A sum of squares for a cluster–Ising model on two squares that share a corner

Each site has a spin ½ with Pauli matrices X, Y, Z, and a string is a product of these. Enclose the lowest eigenvalue E₀ of
  (a) H = −X₁Z₂Z₃ − Z₁X₂Z₄ − Z₁X₃Z₄ − Z₂Z₃X₄Z₅Z₆ − Z₄X₅Z₇ − Z₄X₆Z₇ − Z₅Z₆X₇ + X₁X₂ + X₁X₃ + X₂X₄ + X₃X₄ + X₄X₅ + X₄X₆ + X₅X₇ + X₆X₇
  (b) H = −2X₁Z₂Z₃ − 2Z₁X₂Z₄ − 2Z₁X₃Z₄ − 2Z₂Z₃X₄Z₅Z₆ − 2Z₄X₅Z₇ − 2Z₄X₆Z₇ − 2Z₅Z₆X₇ − Z₁Z₂ − Z₁Z₃ − Z₂Z₄ − Z₃Z₄ − Z₄Z₅ − Z₄Z₆ − Z₅Z₇ − Z₆Z₇

Bounds are rounded outwards (lower ones down, upper ones up). Unless stated otherwise, percentages come from the rounded numbers as printed.

(a) Giving each term its own lowest eigenvalue, E₀ ≥ −15. The aim is to write the energy as a constant plus squares A†A, whose means cannot be negative. H is unchanged by the site permutations (1 7)(2 5 3 6) and (2 3). Average the ground state over the group that these generate, and write ≃ between operators that then have equal means. Then H ≃ −2X₁Z₂Z₃ − 4Z₁X₂Z₄ − Z₂Z₃X₄Z₅Z₆ + 4X₁X₂ + 4X₂X₄. In A†A, two strings with real coefficients leave a cross term only if they commute, and a relative factor i reverses that. Take
  A₁ = 8 − Z₂Z₃X₄Z₅Z₆ − 2Z₄X₆Z₇ − 2Z₅Z₆X₇ + 3X₄X₅ + 4X₅X₇
    A₁² = 98 − 16Z₂Z₃X₄Z₅Z₆ − 32Z₄X₆Z₇ − 32Z₅Z₆X₇ + 48X₄X₅ + 64X₅X₇ + 4Z₂Z₃Y₄Z₅Y₆Z₇ + 4Z₂Z₃X₄X₇ + 8Z₄Z₅Y₆Y₇ + 24X₄X₇ ≃ 98 − 16Z₂Z₃X₄Z₅Z₆ − 32Z₁X₂Z₄ − 32X₁Z₂Z₃ + 48X₂X₄ + 64X₁X₂ + 4Z₁Y₂Z₃Y₄Z₅Z₆ + 4X₁X₄Z₅Z₆ + 8Y₁Y₂Z₃Z₄ + 24X₁X₄
  A₂ = 6 − 4Z₄X₅Z₇ + 2X₂X₄ − 3X₁X₄
    A₂² = 65 − 48Z₄X₅Z₇ + 24X₂X₄ − 36X₁X₄ − 12X₁X₂ ≃ 65 − 48Z₁X₂Z₄ + 24X₂X₄ − 36X₁X₄ − 12X₁X₂
Let W = 3A₁² + 2A₂², and compare it with the energy term by term:
operator | coefficient in W | in 48H
X₁Z₂Z₃ | 3·(−32) = −96 | −96
Z₁X₂Z₄ | 3·(−32) + 2·(−48) = −192 | −192
Z₂Z₃X₄Z₅Z₆ | 3·(−16) = −48 | −48
X₁X₂ | 3·64 + 2·(−12) = 168 | 192
X₂X₄ | 3·48 + 2·24 = 192 | 192
Z₁Y₂Z₃Y₄Z₅Z₆ | 3·4 = 12 | 0
X₁X₄Z₅Z₆ | 3·4 = 12 | 0
Y₁Y₂Z₃Z₄ | 3·8 = 24 | 0
X₁X₄ | 3·24 + 2·(−36) = 0 | 0
1 | 3·98 + 2·65 = 424 | 0
So 48H ≃ W − 424 + 24X₁X₂ − 12Z₁Y₂Z₃Y₄Z₅Z₆ − 12X₁X₄Z₅Z₆ − 24Y₁Y₂Z₃Z₄. As ⟨W⟩ ≥ 0 and no string's mean exceeds 1 in size, E₀ ≥ (−424 − 24 − 12 − 12 − 24)/48 = −31/3 ≥ −10.3334.

For an upper bound, start from the uniform mixture with X₁X₂ = X₁X₃ = X₂X₄ = X₄X₅ = X₅X₇ = X₆X₇ = −1. With c = cos θ and s = sin θ, U = exp(iθG/2) has U†PU = cP + i·sPG if P anticommutes with G. Apply U in turn for
  G = Y₁Z₄, c₁ = 24/25, s₁ = −7/25
  G = Z₄X₅X₆Y₇, c₂ = 24/25, s₂ = −7/25
  G = Y₂Z₃, c₃ = 40/41, s₃ = −9/41
  G = Z₅Y₆, c₄ = 40/41, s₄ = −9/41
Only products of the fixed strings have nonzero means in the starting state, so ⟨X₁Z₂Z₃⟩ = −c₁s₃ = 216/1025, ⟨Z₁X₂Z₄⟩ = ⟨Z₁X₃Z₄⟩ = −s₁c₃ = 56/205, ⟨Z₂Z₃X₄Z₅Z₆⟩ = 0, ⟨Z₄X₅Z₇⟩ = ⟨Z₄X₆Z₇⟩ = −s₂c₄ = 56/205, ⟨Z₅Z₆X₇⟩ = −c₂s₄ = 216/1025, ⟨X₁X₂⟩ = ⟨X₁X₃⟩ = −c₁c₃ = −192/205, ⟨X₂X₄⟩ = ⟨X₃X₄⟩ = −c₁c₂c₃ = −4608/5125, ⟨X₄X₅⟩ = ⟨X₄X₆⟩ = −c₁c₂c₄ = −4608/5125, ⟨X₅X₇⟩ = ⟨X₆X₇⟩ = −c₂c₄ = −192/205. This gives ⟨H⟩ = −216/1025 − 56/205 − 56/205 − 56/205 − 56/205 − 216/1025 − 192/205 − 192/205 − 4608/5125 − 4608/5125 − 4608/5125 − 4608/5125 − 192/205 − 192/205 ≤ −8.8569.

Hence −10.3334 ≤ E₀ ≤ −8.8569, a gap of 17% of the trial energy's depth below the spectrum's mean (at 0). Numerically (uncertified) E₀ ≈ −9.3425, so the lower bound has 67% of the slack. Of the unrounded lower bound's slack in the ground state, in shares rounded to add up, the squares in turn hold 16%, 22%, and the leftover terms 62%.

(b) Term by term, E₀ ≥ −22. Average as before. Then H ≃ −4X₁Z₂Z₃ − 8Z₁X₂Z₄ − 2Z₂Z₃X₄Z₅Z₆ − 4Z₁Z₂ − 4Z₂Z₄. Take
  A₁ = 6 − 4Z₂Z₃X₄Z₅Z₆ − 5Z₃Z₄ − X₃ − iZ₁Y₂ + 3iZ₁Y₃ − iY₅Z₇ − iY₆Z₇
    A₁†A₁ = 90 − 48Z₂Z₃X₄Z₅Z₆ − 60Z₃Z₄ − 12X₃ + 8Z₁X₂Z₃X₄Z₅Z₆ − 24Z₁Z₂X₃X₄Z₅Z₆ + 8Z₂Z₃X₄X₅Z₆Z₇ + 8Z₂Z₃X₄Z₅X₆Z₇ − 30Z₁X₃Z₄ + 6Z₁Z₃ − 6Y₂Y₃ + 2Z₁Y₂Y₅Z₇ + 2Z₁Y₂Y₆Z₇ − 6Z₁Y₃Y₅Z₇ − 6Z₁Y₃Y₆Z₇ + 2Y₅Y₆ ≃ 90 − 48Z₂Z₃X₄Z₅Z₆ − 60Z₂Z₄ − 12X₂ − 30Z₁X₂Z₄ + 6Z₁Z₂ − 4Y₂Y₃ − 8Z₁Y₂Y₅Z₇
  A₂ = 9 − 9Z₁X₂Z₄ − 3Z₁Z₂ − 2iZ₁Y₂ − iY₅Z₇ − iY₆Z₇
    A₂†A₂ = 177 − 162Z₁X₂Z₄ − 54Z₁Z₂ − 36Z₂Z₄ + 12X₂ + 4Z₁Y₂Y₅Z₇ + 4Z₁Y₂Y₆Z₇ + 2Y₅Y₆ ≃ 177 − 162Z₁X₂Z₄ − 54Z₁Z₂ − 36Z₂Z₄ + 12X₂ + 8Z₁Y₂Y₅Z₇ + 2Y₂Y₃
  A₃ = Z₃ − 2Z₁ + 2iY₁Z₂Z₃
    A₃†A₃ = 9 − 4Z₁Z₃ − 8X₁Z₂Z₃ ≃ 9 − 4Z₁Z₂ − 8X₁Z₂Z₃
Let W = A₁†A₁ + A₂†A₂ + 12A₃†A₃:
operator | in W | in 24H
X₁Z₂Z₃ | 12·(−8) = −96 | −96
Z₁X₂Z₄ | −30 − 162 = −192 | −192
Z₂Z₃X₄Z₅Z₆ | −48 | −48
Z₁Z₂ | 6 − 54 + 12·(−4) = −96 | −96
Z₂Z₄ | −60 − 36 = −96 | −96
X₂ | −12 + 12 = 0 | 0
Y₂Y₃ | −4 + 2 = −2 | 0
Z₁Y₂Y₅Z₇ | −8 + 8 = 0 | 0
1 | 90 + 177 + 12·9 = 375 | 0
So 24H ≃ W − 375 + 2Y₂Y₃. Thus E₀ ≥ (−375 − 2)/24 = −377/24 ≥ −15.7084.

For an upper bound, take the state with X₁Z₂Z₃ = Z₁X₂Z₄ = Z₁X₃Z₄ = Z₂Z₃X₄Z₅Z₆ = Z₅Z₆X₇ = Z₄X₅Z₇ = Z₄X₆Z₇ = 1. Only products of the fixed strings have nonzero means, so ⟨Z₁Z₂⟩ = ⟨Z₁Z₃⟩ = ⟨Z₂Z₄⟩ = ⟨Z₃Z₄⟩ = ⟨Z₄Z₅⟩ = ⟨Z₄Z₆⟩ = ⟨Z₅Z₇⟩ = ⟨Z₆Z₇⟩ = 0. This gives ⟨H⟩ = −2 − 2 − 2 − 2 − 2 − 2 − 2 = −14.

Hence −15.7084 ≤ E₀ ≤ −14, a gap of 12% of the trial energy's depth below the spectrum's mean (at 0). Numerically E₀ ≈ −15.1142, so the upper bound has 65% of the slack. The squares hold 28%, 20%, 39%, and the leftover terms 13%.